Four particles on a line with contact forces, of masses 2, 1, 2 and ∞

In the 1D continuum (ħ = 1), four particles with masses 2, 1, 2 and ∞ have
H = p₁²/4 + p₂²/2 + p₃²/4 − 6δ(x₁₂) − 2δ(x₁₃) − δ(x₂₃) + δ(x₂₄) − 6δ(x₃₄).
E is the bottom of the spectrum, with particle 4 fixed, with no exchange symmetry imposed. Here xᵢⱼ = xᵢ − xⱼ.

Final and intermediate bounds are rounded outwards (lower ones down, upper ones up). Percentage gaps come from the printed bounds.

1. Pairs. If the momentum k is conjugate to a separation x, the lowest level of ak² − gδ(x) is −g²/(4a). A sum of such terms is at least the sum of their minima, and repulsions can be dropped. If each particle splits its kinetic energy equally among its attractive pairs, they get a = 3/8, 5/24, 1/3, 1/12, and E ≥ −(36/(3/8) + 4/(5/24) + 1/(1/3) + 36/(1/12))/4 = −137.55.

2. Local energy. The kinks of ψ = exp(−(1/3)(12|x₁₂| + 6|x₁₃| + 2|x₂₃| − 3|x₂₄| + 36|x₃₄|)) cancel every δ. With the particles in a given order, ψ decays along each gap at a rate that sums the coefficients across it. Let Q = Σ (change of rate at a particle)²/(its mass). With rates in units of 1/3, Hψ/ψ = −(1/18)Q. Up to symmetry the orders are
1234: rates 18, 5, 33; Q = 18²/2 + 13² + 28²/2 = 723
1243: rates 18, 5, 44; Q = 18²/2 + 13² + 44²/2 = 1299
1324: rates 18, 50, 33; Q = 18²/2 + 32²/2 + 17² = 963
1342: rates 18, 50, 11; Q = 18²/2 + 32²/2 + 11² = 795
1423: rates 18, 51, 44; Q = 18²/2 + 7² + 44²/2 = 1179
1432: rates 18, 51, 11; Q = 18²/2 + 40²/2 + 11² = 1083
2134: rates 11, 5, 33; Q = 11² + 6²/2 + 28²/2 = 531
2143: rates 11, 5, 44; Q = 11² + 6²/2 + 44²/2 = 1107
2314: rates 11, 51, 33; Q = 11² + 40²/2 + 18²/2 = 1083
2413: rates 11, 50, 44; Q = 11² + 6²/2 + 44²/2 = 1107
3124: rates 44, 50, 33; Q = 44²/2 + 6²/2 + 17² = 1275
3214: rates 44, 51, 33; Q = 44²/2 + 7² + 18²/2 = 1179
By Barta's inequality the worst order, 1243, gives E ≥ −(1/18)·1299 = −433/6 ≥ −72.17.

3. The same ψ as a trial state. An order's weight is its relative multiplicity (1 unless marked) over the product of its rates:
Σ weights = 1/2970 + 1/3960 + 1/29700 + 1/9900 + 1/40392 + 1/10098 + 1/1815 + 1/2420 + 1/18513 + 1/24200 + 1/72600 + 1/74052 = 158/81675 ≤ 0.0019345,
Σ weights·Q = 723/2970 + 1299/3960 + 963/29700 + 795/9900 + 1179/40392 + 1083/10098 + 531/1815 + 1107/2420 + 1083/18513 + 1107/24200 + 1275/72600 + 1179/74052 = 9302/5445 ≥ 1.7083,
so E ≤ −(1/18)·1.7083/0.0019345 ≤ −49.05.

Result: −72.17 ≤ E ≤ −49.05. Relative to the trial state's total binding, 49.05, the gaps are 180% (equal shares) and 47.1% (local energy). Orders equivalent to 1243 hold 13.1% of ψ², and those equivalent to 2134, with the largest weight, hold 28.5%.

The same argument bounds each pair of fragments. Their largest Q (0 for one without attraction) add up to one of these values, each shown for one split:
234 and 1: 38²/2 + 5² = 747
134 and 2: 6²/2 + 42²/2 = 900
124 and 3: 12²/2 + 15² = 297
123 and 4: 18²/2 + 4²/2 + 14² = 366
34 and 12: 36²/2 + 12²/2 + 12² = 864
24 and 13: 6²/2 + 6²/2 = 36
23 and 14: 2² + 2²/2 = 6
So the break-up threshold is at least −(1/18)·900 = −50, which is too low for −49.05 to prove binding.

Second case. Four particles with masses 2, 1, 2 and ∞ have
H = p₁²/4 + p₂²/2 + p₃²/4 − 2δ(x₁₂) − 3δ(x₁₃) + δ(x₁₄) − 3δ(x₂₃) − 2δ(x₂₄) − δ(x₃₄).

1. Pairs. If each particle splits its kinetic energy equally among its attractive pairs, they get a = 7/24, 5/24, 1/4, 1/6, 1/12, and E ≥ −(4/(7/24) + 9/(5/24) + 9/(1/4) + 4/(1/6) + 1/(1/12))/4 = −1128/35 ≥ −32.23.

2. Local energy. The kinks of ψ = exp(−(1/3)(4|x₁₂| + 9|x₁₃| − 6|x₁₄| + 6|x₂₃| + 6|x₂₄| + 6|x₃₄|)) cancel every δ. With rates in units of 1/3, Hψ/ψ = −(1/18)Q. Up to symmetry the orders are
1234: rates 7, 15, 6; Q = 7²/2 + 8² + 9²/2 = 129
1243: rates 7, 15, 21; Q = 7²/2 + 8² + 21²/2 = 309
1324: rates 7, 10, 6; Q = 7²/2 + 3²/2 + 4² = 45
1342: rates 7, 10, 16; Q = 7²/2 + 3²/2 + 16² = 285
1423: rates 7, 25, 21; Q = 7²/2 + 4² + 21²/2 = 261
1432: rates 7, 25, 16; Q = 7²/2 + 9²/2 + 16² = 321
2134: rates 16, 15, 6; Q = 16² + 1²/2 + 9²/2 = 297
2143: rates 16, 15, 21; Q = 16² + 1²/2 + 21²/2 = 477
2314: rates 16, 25, 6; Q = 16² + 9²/2 + 19²/2 = 477
2413: rates 16, 10, 21; Q = 16² + 11²/2 + 21²/2 = 537
3124: rates 21, 10, 6; Q = 21²/2 + 11²/2 + 4² = 297
3214: rates 21, 25, 6; Q = 21²/2 + 4² + 19²/2 = 417
By Barta's inequality the worst order, 2413, gives E ≥ −(1/18)·537 = −179/6 ≥ −29.84.

3. The same ψ as a trial state.
Σ weights = 1/630 + 1/2205 + 1/420 + 1/1120 + 1/3675 + 1/2800 + 1/1440 + 1/5040 + 1/2400 + 1/3360 + 1/1260 + 1/3150 = 191/22050 ≤ 0.0086622,
Σ weights·Q = 129/630 + 309/2205 + 45/420 + 285/1120 + 261/3675 + 321/2800 + 297/1440 + 477/5040 + 477/2400 + 537/3360 + 297/1260 + 417/3150 = 1411/735 ≥ 1.9197,
so E ≤ −(1/18)·1.9197/0.0086622 ≤ −12.31.

Result: −29.84 ≤ E ≤ −12.31. Relative to the trial state's total binding, 12.31, the gaps are 162% (equal shares) and 142% (local energy). Orders equivalent to 2413 hold 3.4% of ψ², and those equivalent to 1324, with the largest weight, hold 27.5%.

The same argument bounds each pair of fragments. Their largest Q (0 for one without attraction) add up to one of these values, each shown for one split:
234 and 1: 12² + 12²/2 = 216
134 and 2: 15²/2 + 15²/2 = 225
124 and 3: 10² + 10²/2 = 150
34 and 12: 6²/2 + 4²/2 + 4² = 42
24 and 13: 6² + 9²/2 + 9²/2 = 117
23 and 14: 6² + 6²/2 = 54
So the break-up threshold is at least −(1/18)·225 = −12.5, which is too low for −12.31 to prove binding.